Handy–Bessis bounds for the potential −r + r² (four dimensions, ℓ = 0)

A particle in four dimensions has H = ½p² + V(r), with V = −r + r² and ħ = m = 1. Its angular momentum is ℓ = 0. Bound the lowest level of this sector, E₀.

Bounds, including derived ones, are rounded outwards (lower ones down, upper ones up). Widths and widening factors come from the printed numbers.

The reduced radial function u obeys −0.5u″ + Uu = Eu, with U = 0.375r⁻² − r + r², and vanishes at the origin like r^(3/2). The lowest state has no node, so μₜ = ∫rᵗ Gu dr, with G = r^(3/2), are the moments of a positive measure. For a test function Gh, (H − E)Gh = GR with
  R = −0.5h″ − 1.5r⁻¹h′ + (r² − r − E)h.
At E = E₀, ∫GRu dr = 0. Taking h = rᵗ gives
  μₜ₊₂ − μₜ₊₁ − Eμₜ − 0.5t(t + 2)μₜ₋₂ = 0
With μ₀ = 1, in terms of E, μ₁ and μ₋₁,
  μ₂ = E + μ₁
  μ₃ = E + μ₁ + Eμ₁ + 1.5μ₋₁
  μ₄ = 4 + E + E² + μ₁ + 2Eμ₁ + 1.5μ₋₁
  μ₅ = 4 + E + 2E² + 8.5μ₁ + 3Eμ₁ + E²μ₁ + 1.5μ₋₁ + 1.5Eμ₋₁

Their Hankel matrix must be positive, also when weighted by r⁻¹. For instance,
  μ₂ − μ₁² = E + μ₁ − μ₁² ≥ 0
  μ₁μ₃ − μ₂² = −E² − Eμ₁ + Eμ₁² + 1.5μ₁μ₋₁ ≥ 0
Where that fails, some h has R > 0, which the integral above forbids at E₀. At E = 1.2,
  h = r² − 5r + 6.8
  h′ = 2r − 5
  h″ = 2
  R = r⁴ − 6r³ + 10.6r² − 0.8r − 12.16 + 7.5r⁻¹
R is positive for r > 0, with minimum 0.081 at r ≈ 1.12. As h > 0 too, the local energy E + R/h exceeds E, and E₀ > 1.2 (Barta).
At E = 2.1,
  h = r⁴ − 7.4r³ + 16.5r² − 4.5r − 14.7
  h′ = 4r³ − 22.2r² + 33r − 4.5
  h″ = 12r² − 44.4r + 33
  R = r⁶ − 8.4r⁵ + 21.8r⁴ − 5.46r³ − 56.85r² + 79.65r − 35.13 + 6.75r⁻¹
R is positive for r > 0, with minimum 0.061 at r ≈ 1.73. Here h changes sign at r ≈ 2.24. Kept only where h < 0, so that hR < 0, the test function is a trial state of energy below E, so E₀ < 2.1.
The table has the best bounds found as more moments are used, each with an exactly checked h. Diagonalization guides the search for E. The interval's width is relative to the first excitation energy in this sector, E₁ − E₀ ≈ 2.42.

moments up to | matrix size | E₀ | width | seconds
r² | 2 | ≥ −0.3 | — | 0.07
r⁴ | 3 | ≥ 1.29 | — | 0.06
r⁶ | 4 | [1.31, 1.99] | 0.28 | 0.08
r⁸ | 5 | [1.56, 1.74] | 0.074 | 0.08
r¹⁰ | 6 | [1.639, 1.668] | 0.012 | 0.09
r¹² | 7 | [1.640, 1.6487] | 0.0036 | 0.1
r¹⁴ | 8 | [1.6467, 1.6484] | 7.0×10⁻⁴ | 0.1
r¹⁶ | 9 | [1.64724, 1.64747] | 9.5×10⁻⁵ | 0.2
r²⁰ | 11 | [1.6473456, 1.647355] | 3.9×10⁻⁶ | 0.2
r²⁴ | 13 | [1.64734732, 1.64734748] | 6.6×10⁻⁸ | 0.3

With moments up to r⁸: leaving out the matrix weighted by r⁻¹ widens the interval to [1.16, 9.6], by a factor of 47. Any positive factor may multiply both the measure and the test function, which changes the recursion. With moments up to r⁸, and factors scaled to the diagonalized state's size:

factor | E₀ | width
exp(−0.7r) | [1.627, 1.72] | 0.038
exp(−1.6r) | [1.59, 1.658] | 0.028
exp(−4r) | [1.58, 1.663] | 0.034
exp(−0.2r²) | [1.6437, 1.676] | 0.013
exp(−0.6r²) | [1.64707, 1.64772] | 2.7×10⁻⁴
exp(−1.5r²) | ≤ 1.78 | —

With the factor exp(−0.6r²),
  R = −0.5h″ + (1.2r − 1.5r⁻¹)h′ + (0.28r² − r + 2.4 − E)h
  0.28μₜ₊₂ − μₜ₊₁ + [1.2(t + 2) − E]μₜ − 0.5t(t + 2)μₜ₋₂ = 0
At E = 1.644,
  h = r⁴ − 9r³ + 20.7r² − 0.4r + 133
  h′ = 4r³ − 27r² + 41.4r − 0.4
  h″ = 12r² − 54r + 41.4
  R = 0.28r⁶ − 3.52r⁵ + 20.352r⁴ − 60.016r³ + 90.9692r² − 66.2824r + 17.748 + 0.6r⁻¹
R is positive for r > 0, with minimum 0.11 at r ≈ 0.931. Also h > 0, so E₀ > 1.644.
At E = 1.653,
  h = r⁴ + 1000r³ − 2700r² − 2000r − 31000
  h′ = 4r³ + 3000r² − 5400r − 2000
  h″ = 12r² + 6000r − 5400
  R = 0.28r⁶ + 279r⁵ − 1750.453r⁴ + 6487r³ − 15188.9r² + 19606r − 12357 + 3000r⁻¹
R is positive for r > 0, with minimum 29 at r ≈ 1.54. Here h changes sign at r ≈ 4.59, so E₀ < 1.653.

moments up to | E₀ with this factor | width | seconds
r² | ≥ 1.50 | — | 0.04
r⁴ | [1.57, 1.71] | 0.058 | 0.06
r⁶ | [1.6450, 1.6516] | 0.0027 | 0.07
r⁸ | [1.64707, 1.64772] | 2.7×10⁻⁴ | 0.08
r¹⁰ | [1.647326, 1.647384] | 2.4×10⁻⁵ | 0.09
r¹² | [1.6473455, 1.6473511] | 2.3×10⁻⁶ | 0.1
r¹⁴ | [1.64734726, 1.64734776] | 2.1×10⁻⁷ | 0.2

Together, these bounds put E₀ in [1.64734732, 1.64734748]. E₀ is concave in the coefficient of r² in V, with slope ⟨r²⟩. The same method gives E₀ ≥ 1.5576644 at 0.95 and E₀ ≥ 1.7340139 at 1.05. The chords to E₀ ≤ 1.64734748 at 1 put ⟨r²⟩ in [1.733, 1.794], and diagonalization gives 1.763.

Perturbation theory about the Coulomb potential −2.4/r, whose lowest state is r^(3/2) exp(−1.6r), multiplies that state by 1 + h₁ + h₂ + …, with
  h₁ = (6144r − 675r² − 800r³)/3840
  h₂ = (2337464979r² − 422757600r³ − 409185600r⁴ + 115200000r⁵ + 40960000r⁶)/1887436800
Its partial sums, of the terms as rounded, compare with the best bounds on E₀ as follows.

order | energy term | sum | (sum − nearer bound)/(E₁ − E₀)
0 and 1 | 3173/1600 ≈ 1.983 | 1.983 | 0.14
2 | ≈ −1.114 | 0.869 | −0.32
3 | ≈ 7.886 | 8.755 | 2.9
4 | ≈ −117.413 | −108.658 | −46

Let E* be the lowest level for ℓ = 1. With test functions r^(5/2) exp(−0.6r²) h,
  R = −0.5h″ + (1.2r − 2.5r⁻¹)h′ + (0.28r² − r + 3.6 − E)h
  0.28μₜ₊₂ − μₜ₊₁ + [1.2(t + 3) − E]μₜ − 0.5t(t + 4)μₜ₋₂ = 0
  μ₂ = (−90 + 25E + 25μ₁)/7
  μ₃ = (−4500 + 1250E − 430μ₁ + 350Eμ₁ + 875μ₋₁)/98
  μ₄ = (91200 − 52750E + 8750E² − 63250μ₁ + 17500Eμ₁ + 21875μ₋₁)/686
At E = 2.7,
  h = r² − 3r + 200
  h′ = 2r − 3
  h″ = 2
  R = 0.28r⁴ − 1.84r³ + 62.3r² − 206.3r + 174 + 7.5r⁻¹
R is positive for r > 0, with minimum 0.81 at r ≈ 1.76. Also h > 0, so E* > 2.7.
At E = 2.82,
  h = r² − 4r − 10
  h′ = 2r − 4
  h″ = 2
  R = 0.28r⁴ − 2.12r³ + 4.38r² + 2.08r − 13.8 + 10r⁻¹
R is positive for r > 0, with minimum 0.096 at r ≈ 1.43. Here h changes sign at r ≈ 5.74, so E* < 2.82.
Moments up to r¹⁴ put E* in [2.78127934, 2.78127948], and E* − E₀ in [1.13393186, 1.13393216].